Sums of squares for a spin-½ chain with XIZ, ZIX and XX terms

Each site n ∈ ℤ has a spin ½, with Pauli matrices Xₙ, Yₙ, Zₙ, and

H = Σₙ [XₙZₙ₊₂ + ZₙXₙ₊₂ − 1.5 XₙXₙ₊₁].

Bound the ground-state energy per site, e, by writing H as a constant plus squares.

Bounds are rounded outwards (lower ones down, upper ones up), but values after ≈ are rounded to the nearest. Gaps come from the printed numbers.

Term by term, e ≥ −3.5. Anticommuting terms do better, with a term shared among its translates where that helps: (0.5X₁Z₃ + 0.5X₃Z₅)² = 0.5 and (Z₁X₃ − 1.5X₁X₂)² = 3.25, so e ≥ −√0.5 − √3.25 ≥ −2.510.

A square A†A has a nonnegative mean, and a Pauli string's lies in [−1, 1]. Write ≃ for equality once summed over translates.
A = 6 − 3Z₁X₂ − 6X₂X₃ + 3Z₂X₃ + 4X₁Z₃ has A†A = 106 − 36Z₁X₂ − 72X₂X₃ + 36Z₂X₃ + 48X₁Z₃ + 36Z₁X₃ ≃ 106 − 72X₁X₂ + 48X₁Z₃ + 36Z₁X₃.
The summand of H is then ≃ (1/48) A†A − 53/24 + (1/4) Z₁X₃, so e ≥ −53/24 − 1/4 = −59/24 ≈ −2.4583.

A better choice:
B = 6 + iY₂ − 3X₂X₃ − 2X₃X₄ + 4X₁Z₃ has B†B = 66 − 36X₂X₃ + 6Z₂X₃ − 24X₃X₄ + 48X₁Z₃ + 12X₂X₄ ≃ 66 − 60X₁X₂ + 6Z₁X₂ + 12X₁X₃ + 48X₁Z₃.
C = 6 − 3iY₁ − 2X₂X₃ + 4Z₁X₃ + 4Z₃X₅ has C†C = 81 − 16Z₁X₂ − 24X₂X₃ − 24X₁X₃ + 48Z₁X₃ + 48Z₃X₅ ≃ 81 − 24X₁X₂ − 16Z₁X₂ − 24X₁X₃ + 96Z₁X₃.
The summand of H is then ≃ (1/48) B†B + (1/96) C†C − 71/32 + (1/24) Z₁X₂, so e ≥ −71/32 − 1/24 = −217/96 ≈ −2.2604.

A better choice:
D = 10 + iY₁ − 7iY₃ − X₂X₃ + 3X₂Z₃ − 2Z₂Z₃ − 2X₃X₄ + 7X₁Z₃ − 2Z₁Z₃ + 4X₃Z₅ has D†D = 237 + 42X₁X₂ − 28X₁Z₂ − 12Z₁X₂ + 8Z₁Z₂ − 62X₂X₃ + 46X₂Z₃ − 4Y₂Y₃ + 28Z₂X₃ − 40Z₂Z₃ − 40X₃X₄ − 28Z₃X₄ − 16X₄Z₅ − 98X₁X₃ + 136X₁Z₃ − 14Y₁Y₃ + 28Z₁X₃ − 54Z₁Z₃ + 4X₂X₄ + 80X₃Z₅ + 56Z₃Z₅ − 8X₂Z₅ ≃ 237 − 60X₁X₂ + 2X₁Z₂ − 4Y₁Y₂ − 12Z₁X₂ − 32Z₁Z₂ − 94X₁X₃ + 216X₁Z₃ − 14Y₁Y₃ + 28Z₁X₃ + 2Z₁Z₃ − 8X₁Z₄.
E = 9 − iY₁ + 3iY₂ + iY₃ − 6X₂X₃ + Z₂Z₃ − 3X₃X₄ − Y₁Y₃ + 2Z₁X₃ + 5Z₃X₅ has E†E = 168 − 6Y₁Y₂ − 24Z₁X₂ − 108X₂X₃ + 18X₂Z₃ + 18Y₂Y₃ + 38Z₂X₃ + 18Z₂Z₃ − 54X₃X₄ + 6Z₃X₄ − 4X₁X₃ − 4X₁Z₃ − 20Y₁Y₃ + 36Z₁X₃ − 4Z₁Z₃ + 36X₂X₄ + 10X₃X₅ + 90Z₃X₅ − 12Z₁X₄ + 10Z₂X₅ ≃ 168 − 162X₁X₂ + 18X₁Z₂ + 12Y₁Y₂ + 20Z₁X₂ + 18Z₁Z₂ + 42X₁X₃ − 4X₁Z₃ − 20Y₁Y₃ + 126Z₁X₃ − 4Z₁Z₃ − 2Z₁X₄.
F = 6 − 4X₁X₂ + X₁Z₂ − 2Z₁X₂ − 3X₂X₃ − 4X₂Z₃ − Y₂Y₃ + 2X₁X₃ + 5X₁Z₃ + 3Y₁Y₃ + 4Z₁X₃ has F†F = 137 − 100X₁X₂ + 12X₁Z₂ − 10Y₁Y₂ − 48Z₁X₂ − 68X₂X₃ − 88X₂Z₃ − 12Y₂Y₃ + 12Z₂X₃ + 4Z₂Z₃ + 48X₁X₃ + 116X₁Z₃ + 76Y₁Y₃ + 90Z₁X₃ + 4Z₁Z₃ ≃ 137 − 168X₁X₂ − 76X₁Z₂ − 22Y₁Y₂ − 36Z₁X₂ + 4Z₁Z₂ + 48X₁X₃ + 116X₁Z₃ + 76Y₁Y₃ + 90Z₁X₃ + 4Z₁Z₃.
The summand of H is then ≃ 0.00359 D†D + 0.00561 E†E + 0.0021 F†F − 2.08101 − 0.02298 X₁X₂ + 0.05144 X₁Z₂ − 0.00676 Y₁Y₂ + 0.00648 Z₁X₂ + 0.0055 Z₁Z₂ + 0.00104 X₁X₃ + 0.0034 X₁Z₃ + 0.00286 Y₁Y₃ + 0.00362 Z₁X₃ + 0.00686 Z₁Z₃ + 0.02872 X₁Z₄ + 0.01122 Z₁X₄, so e ≥ −2.23189, after subtracting the sizes of the leftover strings.

Matrix-product states of bond dimension χ give e ≤ −2.034 (χ = 2), −2.0653 (χ = 4) and −2.0654 (χ = 8 to 32). From its unrounded means, the best has ⟨D†D⟩ = 7.5, ⟨E†E⟩ = 6.1 and ⟨F†F⟩ = 4.7. With their weights these contribute 0.027 + 0.034 + 0.010 = 0.071 to its excess of about 0.166 over −2.23189, and the leftover strings the rest. The best product state found has −2.0000, which puts the correlation energy at about 0.0654. Gaps to −2.0654 below are fractions of that.

A semidefinite program finds the best squares built from all strings, of limited length, in a window of sites, with leftover terms of H bounded by their size:

most factors | most sites spanned | window | strings | e ≥ | gap | time
1 | 1 | 4 | 13 | −2.920 | 13× | 0.02 s
1 | 1 | 12 | 37 | −2.920 | 13× | 0.03 s
2 | 2 | 4 | 40 | −2.329 | 403% | 0.02 s
2 | 2 | 10 | 112 | −2.239 | 265% | 0.2 s
2 | 3 | 6 | 100 | −2.100 | 53% | 0.1 s
3 | 3 | 4 | 112 | −2.329 | 403% | 0.08 s
3 | 3 | 6 | 208 | −2.080 | 22% | 0.8 s
2 | 3 | 10 | 184 | −2.089 | 36% | 1 s
3 | 3 | 8 | 304 | −2.0726 | 11% | 5 s
3 | 4 | 6 | 397 | −2.0729 | 11% | 4 s

So −2.0726 ≤ e ≤ −2.0654. The lower bound comes from the row (3, 3, 8), by a separate certificate that is not printed.

uncertified mean | best row's optimum | trial state
XₙZₙ₊₂ | −0.492 | −0.478
ZₙXₙ₊₂ | −0.492 | −0.478
XₙXₙ₊₁ | 0.725 | 0.740
XₙZₙ₊₁ | −0.383 | −0.385
YₙYₙ₊₁ | −0.060 | −0.054
ZₙXₙ₊₁ | −0.383 | −0.385
ZₙZₙ₊₁ | 0.262 | 0.256
XₙXₙ₊₂ | 0.681 | 0.702
YₙYₙ₊₂ | 0.166 | 0.143